Delsarte–Yudin and Cohn–Woo three-point bounds for 57 particles on the sphere S⁴ with the exponential repulsion exp(−4r)

N = 57 classical particles lie on the unit sphere in ℝ⁵, and r is the chord between two. The energy E sums exp(−4r) over all 1596 pairs, and E₀ is its minimum.

Bounds are rounded outwards (lower ones down, upper ones up). The percentages that pairs and triples leave or close come from the printed bounds, and shares of the slack are rounded so that they add up.

Write exp(−4r) as f(t), with t = x·y = 1 − r²/2. The zonal polynomials of S⁴ are P₁ = t, P₂ = (5t² − 1)/4, P₃ = (7t³ − 3t)/4, P₄ = (21t⁴ − 14t² + 1)/8, P₅ = (33t⁵ − 30t³ + 5t)/8, P₆ = (429t⁶ − 495t⁴ + 135t² − 5)/64, P₇ = (715t⁷ − 1001t⁵ + 385t³ − 35t)/64, … By the addition theorem, each structure factor S_k = 1 + (2/57) Σ_pairs P_k(t) is a sum of squares. For h = Σ c_k P_k,
E = 1624.5 c₀ − 28.5 h(1) + Σ_pairs (f − h) + 28.5 Σ_(k≥1) c_k S_k,
so E₀ ≥ 1624.5 c₀ − 28.5 h(1) if h ≤ f and c₁, c₂, … ≥ 0.

Where should h touch f? The uniform moments are ⟨t^j⟩ = 0, 1/5, 0, 3/35, 0, 1/21, 0, … If S₁ to S_m vanished, a particle's 56 partners would have Σ t^j = 57⟨t^j⟩ − 1 = −1, 52/5, −1, 136/35, −1, 12/7, −1, … up to j = m. Rule m, the Gauss or Radau quadrature for these sums, puts w partners at each root t of a polynomial. As f's derivatives are nonnegative, its Hermite interpolant there is an h ≤ f. Each has c_k ≥ 0, and proves E₀ ≥ 28.5 Σ w f. The last column is the rule's own 1 + Σ w P_(m+1)(t), which no real configuration can make negative. All entries are calculated from the unrounded t and w.
m | polynomial | t (w) | f(t) | lower bound | S_(m+1)
1 | 56t + 1 | −0.018 (56) | 0.003322 | 5.30 | −13
2 | (t + 1)(275t − 47) | −1 (9.03), 0.171 (46.97) | 0.0003355, 0.005795 | 7.84 | −14
3 | 255t² + 20t − 47 | −0.470 (26.61), 0.392 (29.39) | 0.001050, 0.01214 | 10.96 | −5.0
4 | (t + 1)(329t² − 54t − 47) | −1 (2.51), −0.305 (30.47), 0.469 (23.02) | 0.0003355, 0.001563, 0.01620 | 12.010 | −4.4
5 | 259t³ + 70t² − 91t − 10 | −0.696 (10.66), −0.105 (27.76), 0.530 (17.58) | 0.0006324, 0.002617, 0.02069 | 12.631 | −0.79
6 | (t + 1)(567t³ + 91t² − 189t − 13) | −1 (0.53), −0.631 (12.25), −0.068 (26.41), 0.538 (16.81) | 0.0003355, 0.0007284, 0.002895, 0.02140 | 12.690 | 2.2
At m = 7, 147t⁴ + 420t³ + 42t² − 140t − 13 has a root outside (−1, 1). Rule 6 has S₈ = 4.4, S₉ = −1.3, S₁₀ = −0.13, S₁₁ = 1.1, S₁₂ = 1.6. Imposing S_k ≥ 0 up to k = 22 gives 12.7057.

For an explicit h of degree 6, round the nodes to −1, −0.65, −0.65, −0.05, −0.05, 0.55, 0.55 (doubled where h is tangent). Calculated unrounded and shown to 6 decimals, f's divided differences are
order 0: 0.000335, 0.000699, 0.000699, 0.003038, 0.003038, 0.022489, 0.022489
order 1: 0.001038, 0.001538, 0.003899, 0.008386, 0.032418, 0.094822
order 2: 0.001431, 0.003934, 0.007478, 0.040054, 0.104006
order 3: 0.002635, 0.005906, 0.027147, 0.106586
order 4: 0.003443, 0.0177, 0.066199
order 5: 0.009199, 0.040416
order 6: 0.02014
h = 0.000335 + 0.001038(t + 1) + 0.001431(t + 1)(t + 0.65) + 0.002635(t + 1)(t + 0.65)² + 0.003443(t + 1)(t + 0.65)²(t + 0.05) + 0.009199(t + 1)(t + 0.65)²(t + 0.05)² + 0.02014(t + 1)(t + 0.65)²(t + 0.05)²(t − 0.55)
= 0.003487 + 0.009623t + 0.013628t² + 0.019148t³ + 0.038308t⁴ + 0.046458t⁵ + 0.02014t⁶
= 0.010455 + 0.02889 P₁ + 0.038657 P₂ + 0.035075 P₃ + 0.023446 P₄ + 0.011262 P₅ + 0.003005 P₆.
Here f − h = (t + 1)(t + 0.65)²(t + 0.05)²(t − 0.55)² f⁽⁷⁾(ξ)/5040 ≥ 0, h(1) = 0.15079 and E₀ ≥ 12.68.

Could real particles follow rule 6? Call its shells A, B, C, D. The polynomials ℓ_a = Σ ℓ_ak P_k that are 1 on shell a and 0 on the others are −0.0173 − 0.18 P₁ − 0.2427 P₂ − 1.08 P₃, 0.2861 − 0.3224 P₁ + 1.7422 P₂ + 2.3507 P₃, 0.3802 − 0.5716 P₁ − 2.7472 P₂ − 1.7953 P₃, 0.351 + 1.074 P₁ + 1.2476 P₂ + 0.5246 P₃. Sums of their products would be uniform averages, so a pair in shell c, at t, would carry 57 Σ ℓ_ak ℓ_bk P_k(t)/n_k − ℓ_a(1)δ_bc − ℓ_b(1)δ_ac triangles with the other sides a and b, where n_k = 1, 5, 14, 30 counts harmonics. The table uses the unrounded t and ℓ, and takes each triangle on one of its sides.
ab on c | Gram determinant | count
AA on A | −4 | 0.711
AB on A | −2.66 | −1.898
AC on A | −1.14 | 2.215
AD on A | −0.213 | −1.496
BB on A | −1.593 | 5.34
BC on A | −0.488 | −7.368
BD on A | −0.009 | 16.178
CC on A | −0.018 | 29.117
CD on A | −0.221 | 2.441
DD on A | −1.158 | −0.312
BB on B | −0.698 | −0.781
BC on B | 0.145 | 4.51
BD on B | 0.343 | 7.29
CC on B | 0.587 | 13.71
CD on B | 0.353 | 8.506
DD on B | −0.343 | 0.313
CC on C | 0.986 | 10.256
CD on C | 0.706 | 8.202
DD on C | 0.377 | 4.614
DD on D | 0.443 | 8.346
The count is negative for AB on A, AD on A, BC on A, DD on A and BB on B. The count is positive, although a negative determinant forbids the triangle, for AA on A, AC on A, BB on A, BD on A, CC on A, CD on A and DD on B.

For three distinct particles x, y, z let u = x·y, v = x·z, p = y·z − uv and q = (1 − u²)(1 − v²). The zonal polynomials of the azimuths about x become Q₀ = 1, Q₁ = p, Q₂ = (4p² − q)/3, Q₃ = 2p³ − pq, Q₄ = (16p⁴ − 12p²q + q²)/5, Q₅ = (16p⁵ − 16p³q + 3pq²)/3, … Averaged over triples, M_k[i, j] = 55⟨u^i v^j Q_k⟩ + ⟨u^(i+j) (1 − u²)^k⟩ is positive semidefinite, by the same addition theorem, and the Gram determinant requires q ≥ p². A semidefinite program adds this up to total degree D, and interval arithmetic verifies its bound.
D | moments | nearest shells t (w) with w > 0.06, uncertified | lower bound | seconds
12 | 101 | …, −0.79 (1.6), −0.67 (7.3), −0.36 (8.2), −0.03 (22.3), 0.54 (16.4) | 12.7069 | 0.7
14 | 146 | …, −0.68 (8.7), −0.34 (8.3), −0.03 (21), 0.17 (1), 0.54 (16.2) | 12.7125 | 7.1
16 | 203 | …, −0.42 (5.5), −0.17 (10.8), 0.02 (14.9), 0.41 (0.6), 0.55 (15.6) | 12.7199 | 12

The best of 1000 numerical descents has, numerically, 11 kinds of site, with t from −0.943 to 0.626. Its verified energy gives 12.7199 ≤ E₀ ≤ 12.7957. Random positions average 19.775, so the correlation energy (the amount that the upper bound saves) is 6.979. Pairs alone leave 1.3% of the correlation energy. Triples close 1.3% of that at D = 12, 7.6% at D = 14 and 15.8% at D = 16, leaving 1.1%.

At D = 16 the gain over pairs (uncertified) falls to 38% without M₁, 62% without M₂, 52% without M₃, 88% without M₄ and 91% without M₅. It stays above 95% without any one of q ≥ p² and M₀. These tests don't cover the other constraints. S₁ to S₁₀ are 0, 0, 0, 0.00024, 0, 0.0074, 2.9, 2.4, 0.37, 0 in the relaxed optimum (where 0 means under 10⁻⁴) and 6.2×10⁻⁷, 0.00026, 0.0025, 0.0034, 0.032, 0.22, 2.9, 1.9, 0.35, 0.63 in the trial. On the trial, the certificate's slack comes from penalized triangles (34%), M₂ (14%), M₄ (14%), M₅ (14%), M₃ (13%) and smaller terms (11%). No pair's slack can exceed the gap, so interval bounds on it show that a ground state has every r ≥ 0.25.